Bottom of the lowest band, from local energies, in a body-centred orthorhombic lattice with space group Ibca

A particle in the infinite continuum has H = −∇² + V, where

V = −4 C₁ − 6 C₂
C₁ = sin 2x cos y sin z
C₂ = sin x sin 2y cos z

The coordinates are the phases bᵢ·r of the conventional cell's reciprocal basis, so ∇² = ∂x² + 1.5∂y² + 2∂z², with energies in units of ħ²b₁²/2m. Reciprocal vectors G = (h, j, l) have integer entries with h + j + l even, and |G|² = h² + 1.5j² + 2l². Bound the least energy E₀, which is measured from V's mean.

Bounds and percentage ranges are rounded outwards (lower limits down, upper ones up). Percentages come from the printed numbers.

Term by term V ≥ −(4×1 + 6×1) = −10, and subdividing the cell proves V ≥ v = −6.01. To improve on E₀ ≥ −6.01, write H = (∇ + ∇S)†·(∇ + ∇S) + ε, with S real and periodic. Here ε = V + ∇²S − |∇S|² is the local energy of exp(−S). The first term is nonnegative and annihilates exp(−S), so min ε ≤ E₀ ≤ max ε (Barta).

Build S from C₁ and C₂. Each symmetrized wave C below has −∇²C = tC, so its coefficient in ∇Cᵢ·∇Cⱼ is that in CᵢCⱼ times (tᵢ + tⱼ − t)/2.

wave | t | size at most
C₁ | 7.5 | 1
C₂ | 9 | 1
C₃ = cos 2x | 4 | 1
C₄ = cos 2y | 6 | 1
C₅ = cos 2z | 8 | 1
C₆ = cos x sin y sin 2z | 10.5 | 1
C₇ = cos 2x cos 2z | 12 | 1
C₈ = cos 2y cos 2z | 14 | 1
C₉ = cos 4x | 16 | 1
C₁₀ = cos 3x sin y sin 2z | 18.5 | 1
C₁₁ = cos 4x cos 2y | 22 | 1
C₁₂ = cos x sin 3y sin 2z | 22.5 | 1
C₁₃ = cos 4x cos 2z | 24 | 1
C₁₄ = cos 4y | 24 | 1
C₁₅ = cos 2x cos 4y | 28 | 1
C₁₆ = cos 4x cos 2y cos 2z | 30 | 1
C₁₇ = cos 3x sin 3y sin 2z | 30.5 | 1
C₁₈ = cos 4y cos 2z | 32 | 1
C₁₉ = cos 2x cos 4y cos 2z | 36 | 1

C₁² = 1/8 + (1/8) C₄ − (1/8) C₅ − (1/8) C₈ − (1/8) C₉ − (1/8) C₁₁ + (1/8) C₁₃ + (1/8) C₁₆, so |∇C₁|² = 15/16 + (9/16) C₄ − (7/16) C₅ − (1/16) C₈ + (1/16) C₉ + (7/16) C₁₁ − (9/16) C₁₃ − (15/16) C₁₆
C₁C₂ = (1/8) C₆ − (1/8) C₁₀ + (1/8) C₁₂ − (1/8) C₁₇, so ∇C₁·∇C₂ = (3/8) C₆ + (1/8) C₁₀ − (3/8) C₁₂ + (7/8) C₁₇
C₂² = 1/8 − (1/8) C₃ + (1/8) C₅ − (1/8) C₇ − (1/8) C₁₄ + (1/8) C₁₅ − (1/8) C₁₈ + (1/8) C₁₉, so |∇C₂|² = 9/8 − (7/8) C₃ + (5/8) C₅ − (3/8) C₇ + (3/8) C₁₄ − (5/8) C₁₅ + (7/8) C₁₈ − (9/8) C₁₉

For S = s₁C₁ + s₂C₂, ε has mean −0.9375 s₁² − 1.125 s₂², and its terms include C₁ times −4 − 7.5 s₁ and C₂ times −6 − 9 s₂.

The coefficients −8/15 and −2/3 would make ∇²S cancel V. Tuned for a term-by-term estimate, S = −0.53 C₁ − 0.6 C₂ gives
ε = −0.66834375 − 0.025 C₁ − 0.6 C₂ + 0.315 C₃ − 0.15800625 C₄ − 0.10210625 C₅ − 0.2385 C₆ + 0.135 C₇ + 0.01755625 C₈ − 0.01755625 C₉ − 0.0795 C₁₀ − 0.12289375 C₁₁ + 0.2385 C₁₂ + 0.15800625 C₁₃ − 0.135 C₁₄ + 0.225 C₁₅ + 0.26334375 C₁₆ − 0.5565 C₁₇ − 0.315 C₁₈ + 0.405 C₁₉.
The waves add up to at most 4.1075 in size, so E₀ ≥ −4.776.

Tuned for the true minimum, S = −0.4 C₁ − 0.5 C₂ gives
ε = −0.43125 − C₁ − 1.5 C₂ + 0.21875 C₃ − 0.09 C₄ − 0.08625 C₅ − 0.15 C₆ + 0.09375 C₇ + 0.01 C₈ − 0.01 C₉ − 0.05 C₁₀ − 0.07 C₁₁ + 0.15 C₁₂ + 0.09 C₁₃ − 0.09375 C₁₄ + 0.15625 C₁₅ + 0.15 C₁₆ − 0.35 C₁₇ − 0.21875 C₁₈ + 0.28125 C₁₉.
Subdivision proves −1.876 ≤ ε ≤ 1.51 everywhere.

Since min ε is concave in S, it can be maximized numerically, and then proved by subdivision. The listed waves join S in order of their terms' sizes in the last ε above. The shortfall is measured from the upper end of −0.7683 ≤ E₀ ≤ −0.7682, which Ritz's method and a Schur complement give in 535 fully symmetric functions (the ground state is positive, so it has that symmetry).

waves in S | rounded coefficients of C₁, C₂ | E₀ ≥ | relative shortfall | time
C₁ and C₂ | −0.40, −0.50 | −1.876 | 144% | 0.1 s
+ C₁₇, C₁₉ | −0.43, −0.57 | −1.533 | 99.6% | 1.4 s
+ C₃, C₁₅, C₁₈ | −0.44, −0.60 | −1.274 | 66% | 2.5 s
+ C₆, C₇, C₁₂, C₁₄, C₁₆ | −0.45, −0.62 | −1.150 | 50% | 0.7 s
+ C₄, C₅, C₈, C₉, C₁₀, C₁₁, C₁₃ | −0.48, −0.62 | −0.980 | 28% | 0.7 s
+ 19 more from the previous row's ε | −0.51, −0.65 | −0.829 | 7.9% | 1.5 s

Add one wave to C₁ and C₂ and optimize again, for six of the 17 others. C₃ with a rounded coefficient of 0.091 gives E₀ ≥ −1.612 (removing 24% of the shortfall), C₁₅ with 0.013 gives −1.620 (23%), C₁₈ with −0.017 gives −1.544 (30%) and C₁₉ with 0.018 gives −1.577 (27%). C₆ and C₁₇ each remove little or nothing.

Second-order perturbation theory gives −4²×(1/8)/7.5 − 6²×(1/8)/9 ≈ −0.76667, which is provably too high, by 0.19% to 0.22% of |E₀|.